A spin-3 Bose gas with collision energies 7, 3, 0, 5: bounds for all particle numbers

N bosons of spin f = 3 share one spatial mode, so each has 7 states. With n_F the number of pairs of total spin F = 0, 2, 4, 6,
H = 7 n₀ + 3 n₂ + 5 n₆.
Bound the ground-state energy E_N for every N, and the energy per pair e = lim 2E_N/N².

Bounds are rounded outwards (lower ones down, upper ones up). Gaps and percentages come from the printed numbers.

The energy per pair is linear in the fractions x_F of pairs with each F, and any condensate bounds it from above. In one Zeeman state the x_F are squared Clebsch–Gordan coefficients, and the energies are about 5 for |3⟩, 2.727 for |2⟩, 3.130 for |1⟩ and 3.736 for |0⟩. The lowest has x = (0, 0, 5/11, 6/11). Among all superpositions of two Zeeman states, the following have the two lowest interior minima. The state √p |3⟩ + √(1 − p) |−1⟩ has 5 p² + (241/77) (1 − p)² + (470/231) p(1 − p), which is 12185/5082 ≤ 2.3977 at p = 61/176. The state √p |3⟩ + √(1 − p) |−2⟩ has 5 p² + (30/11) (1 − p)² + (860/231) p(1 − p), which is 21710/8547 ≤ 2.5401 at p = 8/37. Varying all 7 amplitudes gives e ≤ 2.3830, with x ≈ (0.001, 0.236, 0.430, 0.333).

For k = 1, …, 6, the rank-k multipole's square, N + 2 Σ R_k(F) n_F with the 6j symbol R_k(F) = 7{3 3 F; 3 3 k}, isn't negative. So G_k = Σ R_k(F) x_F ≥ −1/(N − 1), which tends to 0. Minimizing over the x_F under such conditions bounds e from below. Start from e ≥ 0 at x₄ = 1, and each time impose the violated one that gains most.
1. G₂ = (60 x₀ + 19 x₂ − 30 x₄ + 25 x₆)/60 is −0.5 there. Imposing G₂ ≥ 0 gives e ≥ 1.8367, at x₂ = 30/49 and x₄ = 19/49. In its place, G₁ (which was −0.17) would give 0.9090.
2. G₁ = (−12 x₀ − 9 x₂ − 2 x₄ + 9 x₆)/12 is −11/21 there. Imposing G₁ ≥ 0 gives e ≥ 2.3809, at x₂ = 5/21, x₄ = 3/7 and x₆ = 1/3. In its place, G₄ (which was −0.12) would give 1.9110.
All 6 now hold. As Σ x_F = 1,
7 x₀ + 3 x₂ + 5 x₆ = 50/21 + (340/77) G₂ + (80/77) G₁ + (41/33) x₀,
so for every N, (50/21) N(N − 1) − (60/11) N ≤ 2E_N ≤ 2.3830 N(N − 1).

Unrounded, the best condensate has G₁ ≈ 0, G₂ ≈ 4.7×10⁻⁵, G₃ ≈ 0.17, G₄ ≈ 0.11, G₅ ≈ 0.21, G₆ ≈ 0.12. With its energy rounded up to 2.3830, the excess of 0.0021 over 2.3809 comes from the certificate's terms (multiplier times value in the unrounded state), led by (41/33)·0.00141 for x₀ (83%) and (340/77)·4.72×10⁻⁵ for G₂ (10%). The other 7% is rounding.

Any q of the bosons have at least the q-particle ground energy, so that energy per pair also bounds e. It can be taken for the plain H, or after subtracting the best multiples of the G_k.
q | levels | e ≥, plain | e ≥, with G_k | gap | time
2 | 4 | 0.0000 | 2.3809 | 0.29% | <1 ms
3 | 8 | 1.0137 | 2.3809 | 0.29% | 60 ms
4 | 18 | 1.0137 | 2.3809 | 0.29% | 80 ms
6 | 58 | 1.6901 | 2.3809 | 0.29% | 0.1 s
8 | 151 | 1.8472 | 2.3809 | 0.29% | 0.1 s
12 | 676 | 2.0744 | 2.3809 | 0.29% | 0.9 s
Gaps are shares of 87/28 − 2.3830, the gain over the mean pair energy. So 2.3809 ≤ e ≤ 2.3830. With the energy capped at that upper bound, the linear program proves that the optimal condensate has x₀ ≤ 0.002 and a spin per boson, √(12 G₁), of at most 0.16.

At finite N, the bounds on E_N are:
N | ≥ (same certificate) | ≥ (linear program at this N) | ≤ (diagonalization) | ≤ (condensate)
8 | 44.8 | 44.8 | 51.8 | 66.8
9 | 61.1 | 61.1 | 70.4 | 85.8
12 | 124.4 | 124.4 | 137.0 | 157.3
16 | 242.0 | 242.0 | 259.9 | 286.0
24 | 591.6 | 591.6 | 621.2 | 657.8